An exotic atom with one p̄, two K⁻ and one π⁻ around a charge 8

One p̄, two K⁻ and one π⁻, with masses rounded to 6.7, 7/2 and 1, move in the continuum around a fixed point charge, with Coulomb forces alone: H = Σ (pᵢ²/(2mᵢ) − 8/rᵢ) + Σ 1/rᵢⱼ. The K⁻ are bosons. Bound the lowest energy E.

Final and intermediate bounds are rounded outwards (lower ones down, upper ones up). Gaps come from the printed bounds.

1. No repulsion. The 1s orbitals have exponents 53.6, 28 and 8 and energies −214.4, −112 and −32, so E ≥ −214.4 − 2·112 − 32 = −470.4.

2. Pair projections. By Cauchy–Schwarz, 1/rᵢⱼ is at least 1/⟨rᵢⱼ⟩ times the projector on both being in 1s. For 1s exponents a and b, ⟨r⟩ = 3/(2a) + 3/(2b) − (3a² + 7ab + 3b²)/(2(a + b)³). With lengths in units of 1/8:
p̄K⁻: ⟨r⟩ = 3/13.4 + 3/7 − (3·6.7² + 7·6.7·(7/2) + 3·(7/2)²)/(2·10.2³) ≤ 0.4944, and 8/0.4944 ≥ 16.181
p̄π⁻: ⟨r⟩ = 3/13.4 + 3/2 − (3·6.7² + 7·6.7 + 3·1²)/(2·7.7³) ≤ 1.522, and 8/1.522 ≥ 5.256
K⁻K⁻: ⟨r⟩ = 35/(16·(7/2)) = 0.625, and 8/0.625 = 12.8
K⁻π⁻: ⟨r⟩ = 3/7 + 3/2 − (3·(7/2)² + 7·(7/2) + 3·1²)/(2·(9/2)³) ≤ 1.577, and 8/1.577 ≥ 5.072
Leaving 1s costs at least 160.8 for p̄, 84 for K⁻ and 24 for π⁻. The projectors commute, so it's enough to list the extra energy by how many of each species stay in 1s:
(1, 2, 1): 2·16.181 + 5.256 + 12.8 + 2·5.072 = 60.562
(1, 2, 0): 24 + 2·16.181 + 12.8 = 69.162
(1, 1, 1): 84 + 16.181 + 5.256 + 5.072 = 110.509
(0, 2, 1): 160.8 + 12.8 + 2·5.072 = 183.744
In all other cases the excitations alone cost more than the first row. The least is at (1, 2, 1), so E ≥ −470.4 + 60.562 ≥ −409.84.

3. A trial state. The orbital e^(−ar) has ⟨p²⟩ = a² and ⟨1/r⟩ = a, and repels e^(−br) by ab(a² + 3ab + b²)/(a + b)³. Use e^(−52r) for p̄, e^(−25r) for K⁻ and e^(−5r) for π⁻.
p̄: 52²/13.4 − 8·52 ≤ −214.20
K⁻: 25²/7 − 8·25 ≤ −110.71
π⁻: 5²/2 − 8·5 = −27.5
p̄K⁻: ⟨1/r⟩ = 52·25·(52² + 3·52·25 + 25²)/77³ ≤ 20.585
p̄π⁻: ⟨1/r⟩ = 52·5·(52² + 3·52·5 + 5²)/57³ ≤ 4.927
K⁻K⁻: ⟨1/r⟩ = 5·25/8 = 15.625
K⁻π⁻: ⟨1/r⟩ = 25·5·(25² + 3·25·5 + 5²)/30³ ≤ 4.746
E ≤ −214.20 − 2·110.71 − 27.5 + 2·20.585 + 4.927 + 15.625 + 2·4.746 ≤ −391.90.

Result: −409.84 ≤ E ≤ −391.90. The gap is 22.9% of the trial energy's rise above step 1, 78.5. The trial orbitals correspond to charges of about 7.76 for p̄, 7.14 for K⁻ and 5.00 for π⁻.

Second case. One p̄, two K⁻ and one π⁻, with masses rounded to 6.7, 7/2 and 1, move in the continuum around a fixed point charge, with Coulomb forces alone: H = Σ (pᵢ²/(2mᵢ) − 10/rᵢ) + Σ 1/rᵢⱼ.

1. No repulsion. The 1s orbitals have exponents 67, 35 and 10 and energies −335, −175 and −50, so E ≥ −335 − 2·175 − 50 = −735.

2. Pair projections. With lengths in units of 1/10:
p̄K⁻: ⟨r⟩ = 3/13.4 + 3/7 − (3·6.7² + 7·6.7·(7/2) + 3·(7/2)²)/(2·10.2³) ≤ 0.4944, and 10/0.4944 ≥ 20.22
p̄π⁻: ⟨r⟩ = 3/13.4 + 3/2 − (3·6.7² + 7·6.7 + 3·1²)/(2·7.7³) ≤ 1.522, and 10/1.522 ≥ 6.57
K⁻K⁻: ⟨r⟩ = 35/(16·(7/2)) = 0.625, and 10/0.625 = 16
K⁻π⁻: ⟨r⟩ = 3/7 + 3/2 − (3·(7/2)² + 7·(7/2) + 3·1²)/(2·(9/2)³) ≤ 1.577, and 10/1.577 ≥ 6.34
Leaving 1s costs at least 251.2 for p̄, 131.2 for K⁻ and 37.5 for π⁻.
(1, 2, 1): 2·20.22 + 6.57 + 16 + 2·6.34 = 75.69
(1, 2, 0): 37.5 + 2·20.22 + 16 = 93.94
(1, 1, 1): 131.2 + 20.22 + 6.57 + 6.34 = 164.33
(0, 2, 1): 251.2 + 16 + 2·6.34 = 279.88
In all other cases the excitations alone cost more than the first row. The least is at (1, 2, 1), so E ≥ −735 + 75.69 ≥ −659.4.

3. A trial state. Use e^(−66r) for p̄, e^(−32r) for K⁻ and e^(−7r) for π⁻.
p̄: 66²/13.4 − 10·66 ≤ −334.9
K⁻: 32²/7 − 10·32 ≤ −173.7
π⁻: 7²/2 − 10·7 = −45.5
p̄K⁻: ⟨1/r⟩ = 66·32·(66² + 3·66·32 + 32²)/98³ ≤ 26.30
p̄π⁻: ⟨1/r⟩ = 66·7·(66² + 3·66·7 + 7²)/73³ ≤ 6.88
K⁻K⁻: ⟨1/r⟩ = 5·32/8 = 20
K⁻π⁻: ⟨1/r⟩ = 32·7·(32² + 3·32·7 + 7²)/39³ ≤ 6.59
E ≤ −334.9 − 2·173.7 − 45.5 + 2·26.30 + 6.88 + 20 + 2·6.59 ≤ −635.1.

Result: −659.4 ≤ E ≤ −635.1. The gap is 24.3% of the trial energy's rise above step 1, 99.9. The trial orbitals correspond to charges of about 9.85 for p̄, 9.14 for K⁻ and 7.00 for π⁻.

Third case. One p̄, two K⁻ and one π⁻, with masses rounded to 6.7, 7/2 and 1, move in the continuum around a fixed point charge, with Coulomb forces alone: H = Σ (pᵢ²/(2mᵢ) − 12/rᵢ) + Σ 1/rᵢⱼ.

1. No repulsion. The 1s orbitals have exponents 80.4, 42 and 12 and energies −482.4, −252 and −72, so E ≥ −482.4 − 2·252 − 72 = −1058.4.

2. Pair projections. With lengths in units of 1/12:
p̄K⁻: ⟨r⟩ = 3/13.4 + 3/7 − (3·6.7² + 7·6.7·(7/2) + 3·(7/2)²)/(2·10.2³) ≤ 0.4944, and 12/0.4944 ≥ 24.27
p̄π⁻: ⟨r⟩ = 3/13.4 + 3/2 − (3·6.7² + 7·6.7 + 3·1²)/(2·7.7³) ≤ 1.522, and 12/1.522 ≥ 7.88
K⁻K⁻: ⟨r⟩ = 35/(16·(7/2)) = 0.625, and 12/0.625 = 19.2
K⁻π⁻: ⟨r⟩ = 3/7 + 3/2 − (3·(7/2)² + 7·(7/2) + 3·1²)/(2·(9/2)³) ≤ 1.577, and 12/1.577 ≥ 7.60
Leaving 1s costs at least 361.8 for p̄, 189 for K⁻ and 54 for π⁻.
(1, 2, 1): 2·24.27 + 7.88 + 19.2 + 2·7.60 = 90.82
(1, 2, 0): 54 + 2·24.27 + 19.2 = 121.74
(1, 1, 1): 189 + 24.27 + 7.88 + 7.60 = 228.75
(0, 2, 1): 361.8 + 19.2 + 2·7.60 = 396.2
In all other cases the excitations alone cost more than the first row. The least is at (1, 2, 1), so E ≥ −1058.4 + 90.82 ≥ −967.6.

3. A trial state. Use e^(−80r) for p̄, e^(−39r) for K⁻ and e^(−9r) for π⁻.
p̄: 80²/13.4 − 12·80 ≤ −482.3
K⁻: 39²/7 − 12·39 ≤ −250.7
π⁻: 9²/2 − 12·9 = −67.5
p̄K⁻: ⟨1/r⟩ = 80·39·(80² + 3·80·39 + 39²)/119³ ≤ 32.00
p̄π⁻: ⟨1/r⟩ = 80·9·(80² + 3·80·9 + 9²)/89³ ≤ 8.83
K⁻K⁻: ⟨1/r⟩ = 5·39/8 ≤ 24.38
K⁻π⁻: ⟨1/r⟩ = 39·9·(39² + 3·39·9 + 9²)/48³ ≤ 8.43
E ≤ −482.3 − 2·250.7 − 67.5 + 2·32.00 + 8.83 + 24.38 + 2·8.43 ≤ −937.1.

Result: −967.6 ≤ E ≤ −937.1. The gap is 25.1% of the trial energy's rise above step 1, 121.3. The trial orbitals correspond to charges of about 11.9 for p̄, 11.1 for K⁻ and 9.00 for π⁻.